Exactly solvable pieces for the spin-1/2 Heisenberg model on a six-coordinated hexagonal net, J = (1, 1/2, 2/3)

Spins 1/2 sit on an infinite six-coordinated hexagonal net. Its 3D cell has six sites (A1 to A6), and A1(0,0,1) is A1 shifted by (0,0,1) cells. Each cell's 18 bonds form three symmetry classes:
class 1, J₁ = 1: A1–A4, A1–A6, A2–A3, A2–A5, A3–A5, A4–A6 (making triangles)
class 2, J₂ = 1/2: A1–A1(0,0,1), A2–A2(0,0,1), A3–A3(0,0,1), A4–A4(0,0,1), A5–A5(0,0,1), A6–A6(0,0,1) (making chains)
class 3, J₃ = 2/3: A1–A2, A1–A2(0,0,−1), A3–A4(1,1,0), A3–A4(1,1,1), A5–A6(0,1,0), A5–A6(0,1,1) (making chains)
H = Σ J Sᵢ·Sⱼ counts each bond once, with ħ = 1. Bound the ground-state energy per site, e.

Decimal bounds are rounded outwards (lower ones down, upper ones up). Gaps and percentages come from the printed numbers.

Let cₖ be the mean of ⟨S·S⟩ over class k. The classes have 1, 1 and 1 bonds per site, so e = c₁ + (1/2)c₂ + (2/3)c₃. An operator inequality on a small piece, averaged over its symmetry copies, constrains c₁, c₂ and c₃ in any state. Minimizing e under such constraints gives a lower bound. A piece's sites are numbered as listed, and a sum of spins shares its letter with its quantum number.

Single bonds allow −3/4 ≤ c₁, c₂, c₃ ≤ 1/4, so e ≥ −13/8, with the optimum c = (−3/4, −3/4, −3/4).

Stars.
(a) On the four-arm star {A1, A2, A4, A6, A2(0,0,−1)}, K = S₂+S₃+S₄+S₅ and T = S₁+K give S₁·K = (1/2)T(T+1) − (1/2)K(K+1) − 3/8, with minimum −3/2 at (K, T) = (2, 3/2) (next −1 at (1, 1/2), then 0 at (0, 1/2)). Its bonds 1–3, 1–4 (class 1) and 1–2, 1–5 (class 3) give 2c₁ + 2c₃ ≥ −3/2, which the last optimum's −3 violates.
(b) The four-arm star {A1, A4, A6, A1(0,0,1), A1(0,0,−1)} has the levels of (a). Its bonds 1–2, 1–3 (class 1) and 1–4, 1–5 (class 2) give 2c₁ + 2c₂ ≥ −3/2, which the last optimum's −3 violates.
(c) On the six-arm star {A1, A2, A4, A6, A1(0,0,1), A1(0,0,−1), A2(0,0,−1)}, K = S₂+…+S₇ and T = S₁+K give S₁·K = (1/2)T(T+1) − (1/2)K(K+1) − 3/8, with minimum −2 at (K, T) = (3, 5/2) (next −3/2 at (2, 3/2), then −1 at (1, 1/2)). Its bonds 1–3, 1–4 (class 1), 1–5, 1–6 (class 2) and 1–2, 1–7 (class 3) give 2c₁ + 2c₂ + 2c₃ ≥ −2, which the last optimum's −9/2 violates.
By (a), (b) and (c), e = (1/4)(2c₁ + 2c₃) + (1/6)(2c₁ + 2c₂) + (1/12)(2c₁ + 2c₂ + 2c₃) ≥ −3/8 − 1/4 − 1/6 = −19/24, now at c = (−1/2, −1/4, −1/4).

Simplices.
(d) On the triangle {A1, A2, A2(0,0,−1)}, T = S₁+S₂+S₃ gives S₁·S₂ + S₁·S₃ + S₂·S₃ = (1/2)T(T+1) − 9/8, with minimum −3/4 at T = 1/2 (next 3/4 at 3/2). Its bonds 2–3 (class 2) and 1–2, 1–3 (class 3) give c₂ + 2c₃ ≥ −3/4, which the last optimum's −3/4 just meets.
(e) The triangle {A1, A4, A6} has the levels of (d). Its three bonds of class 1 give 3c₁ ≥ −3/4, which the last optimum's −3/2 violates.
The new optimum also rests on a piece of an earlier kind.
(f) On the two-arm star {A1, A1(0,0,1), A1(0,0,−1)}, K = S₂+S₃ and T = S₁+K give S₁·K = (1/2)T(T+1) − (1/2)K(K+1) − 3/8, with minimum −1 at (K, T) = (1, 1/2) (next 0 at (0, 1/2), then 1/2 at (1, 3/2)). Its two bonds of class 2 give 2c₂ ≥ −1, which the last optimum's −1/2 satisfies.
By (f), (d) and (e), e = (1/12)(2c₂) + (1/3)(c₂ + 2c₃) + (1/3)(3c₁) ≥ −1/12 − 1/4 − 1/4 = −7/12, now at c = (−1/4, −1/2, −1/8).

Complete multipartite pieces gain nothing, as c = (−1/4, −1/2, −1/8) still satisfies both inequalities kept for these pieces: 2c₂ + 2c₃ ≥ −2, from equal weights on the square {A1, A2, A1(0,0,1), A2(0,0,−1)} (opposite corners first); and 2c₁ + 2c₂ ≥ −2, from equal weights on the square {A1, A4(0,0,1), A4, A1(0,0,1)} (opposite corners first).

Pieces with weighted inner bonds.
(g) On the 5-site piece {A1, A1(0,0,1), A1(0,0,−1), A4, A6}, K = S₄+S₅, L = S₂+S₃+K and T = S₁+L give 2S₁·L + S₄·S₅ = T(T+1) − L(L+1) + (1/2)K(K+1) − 3/2, with minimum −11/4 at (K, L, T) = (0, 1, 1/2) and (1, 2, 3/2) (next −7/4 at (1, 1, 1/2)). Its bonds 1–4, 1–5, 4–5 (class 1) and 1–2, 1–3 (class 2), counted with their weights, give 5c₁ + 4c₂ ≥ −11/4, which the last optimum's −13/4 violates.
(h) On the three-triangle windmill {A1, A2, A1(0,0,1), A4, A6, A1(0,0,−1), A2(0,0,−1)}, K = S₂+S₃, L = S₄+S₅, M = S₆+S₇, N = K+L+M and T = S₁+N give 2S₁·N + S₆·S₇ + S₄·S₅ + S₂·S₃ = T(T+1) − N(N+1) + (1/2)M(M+1) + (1/2)L(L+1) + (1/2)K(K+1) − 3, with minimum −13/4 at (K, L, M, N, T) = (0, 0, 1, 1, 1/2), (0, 1, 1, 2, 3/2) and (1, 1, 1, 3, 5/2) (next −9/4), up to swapping like groups of sites. Its bonds 1–4, 1–5, 4–5 (class 1), 1–3, 1–6 (class 2) and 1–2, 1–7, 2–3, 6–7 (class 3), counted with their weights, give 5c₁ + 4c₂ + 6c₃ ≥ −13/4, which the last optimum's −4 violates.
By (e), (g) and (h), e = (1/8)(3c₁) + (1/72)(5c₁ + 4c₂) + (1/9)(5c₁ + 4c₂ + 6c₃) ≥ −3/32 − 11/288 − 13/36 = −71/144, now at c = (−1/4, −3/8, −1/12).

Trial states give upper bounds.
Point the spins in a plane, with A1 at 0°, A2 at 110°, A3 at 230°, A4 at 120°, A5 at 350°, A6 at 240°, and turn them by 0°, 0° and 220° per cell along the three axes. Then c₁ = (1/4)cos 120°, c₂ = (1/4)cos 140° and c₃ = (1/4)cos 110°, so e ≤ −0.2777.
Put A5 and A6 down and A1, A2, A3 and A4 up, reversing with each step along the third axis. Then 4 of 6, 6 of 6 and 3 of 6 bonds are antiparallel, so c = (−1/12, −1/4, 0) and e ≤ −5/24 < −0.2083.
On each antiparallel bond, with i up and j down, now apply exp(−2iθ SˣᵢSʸⱼ), and write s = sin θ, u = cos θ. These gates commute, and a partner of spin S shortens a site's mean spin by u^(2S). Summing 2S over a site's partners gives m = 4 (A1, A2, A3, A4) and 5 (A5, A6). With g = uᵐ⁻¹, a gated bond's ⟨S·S⟩ is multiplied by gᵢgⱼ + s(gᵢ + gⱼ), and any other's by u^(2S) for each partner that its ends don't share:
  c₁ = (1/12)u⁶ − (1/6)u⁷ − (1/6)su³ − (1/6)su⁴
  c₂ = −(1/6)u⁶ − (1/12)u⁸ − (1/3)su³ − (1/6)su⁴
  c₃ = (1/12)u⁴ − (1/24)u⁶ − (1/24)u⁸ − (1/6)su³ − (1/12)su⁴
At s = 0.32, c ≈ (−0.1423, −0.3083, −0.0569) and e ≤ −0.3343.
Or isolate the bond {A1, A2} and the bonds {A3, A5} and {A4, A6}, repeated in every cell. Rotation-averaged ground states make all other bonds vanish. So e ≤ (−1/2 − 2 × 3/4)/6 = −1/3 < −0.3333.

Each row keeps the pieces above it, except in the last column. Gaps run from the exact fractions above to the −0.3343 of the gated state, relative to its magnitude.
pieces added | inequalities kept for these pieces (the strongest for each left side) | e ≥ | gap | e ≥ from these and single bonds
single bonds | 6 | −1.6250 | 386% | −1.6250
stars | 16 | −0.7917 | 137% | −0.7917
simplices | 2 | −0.5834 | 74% | −0.6250
complete multipartite pieces | 2 | −0.5834 | 74% | −1.3750
pieces with weighted inner bonds | 53 | −0.4931 | 47% | −0.5306
The last column also rests on:
  5c₁ + 2c₂ + 3c₃ ≥ −5/2, from weights 2 (1–2, 1–3, 1–4, 1–5) and 1 (2–3, 4–5) on the bow tie {A1, A2, A1(0,0,1), A4, A6}
  for simplices, e = (1/6)c₂ + (1/3)(c₂ + 2c₃) + (1/3)(3c₁) ≥ −1/8 − 1/4 − 1/4 = −5/8
  for complete multipartite pieces, e = c₁ + (1/6)c₃ + (1/4)(2c₂ + 2c₃) ≥ −3/4 − 1/8 − 1/2 = −11/8
  for pieces with weighted inner bonds, e = (1/72)(5c₁ + 4c₂) + (3/20)(5c₁ + 2c₂ + 3c₃) + (13/360)(5c₁ + 4c₂ + 6c₃) ≥ −11/288 − 3/8 − 169/1440 = −191/360
Of the inequalities kept in all rows together, 62 aren't printed above, as no bound in the table needs them.

So −0.4931 ≤ e ≤ −0.3343. The gated state leaves slack 0.3231 in (e), 0.8053 in (g) and 0.9639 in (h). Multiplied by 1/8, 1/72 and 1/9, that is 25%, 7% and 67% of the gap of 0.1588 (99% in all, owing to rounding). With e ≤ −0.3343, single bonds and the lettered inequalities force −0.250 ≤ c₁ ≤ 0.000; c₂ ≥ −0.500; −0.500 ≤ c₃ ≤ 0.155.

Varying J₃ alone also uses:
  5c₁ + c₂ + 4c₃ ≥ −5/2, from weights 2 (1–2, 1–3, 1–4, 1–5) and 1 (2–3, 4–5) on the bow tie {A1, A2, A2(0,0,−1), A4, A6}
The bound is then a broken line:
J₃ | optimal c | e ≥
0 to 3/4 | (−1/4, −3/8, −1/12) | −7/16 − (1/12)J₃
3/4 to 1 | (−1/4, −1/20, −3/10) | −11/40 − (3/10)J₃
1 to 7/5 | (−1/5, 0, −3/8) | −1/5 − (3/8)J₃
7/5 to 2 | (−3/20, 1/4, −1/2) | −1/40 − (1/2)J₃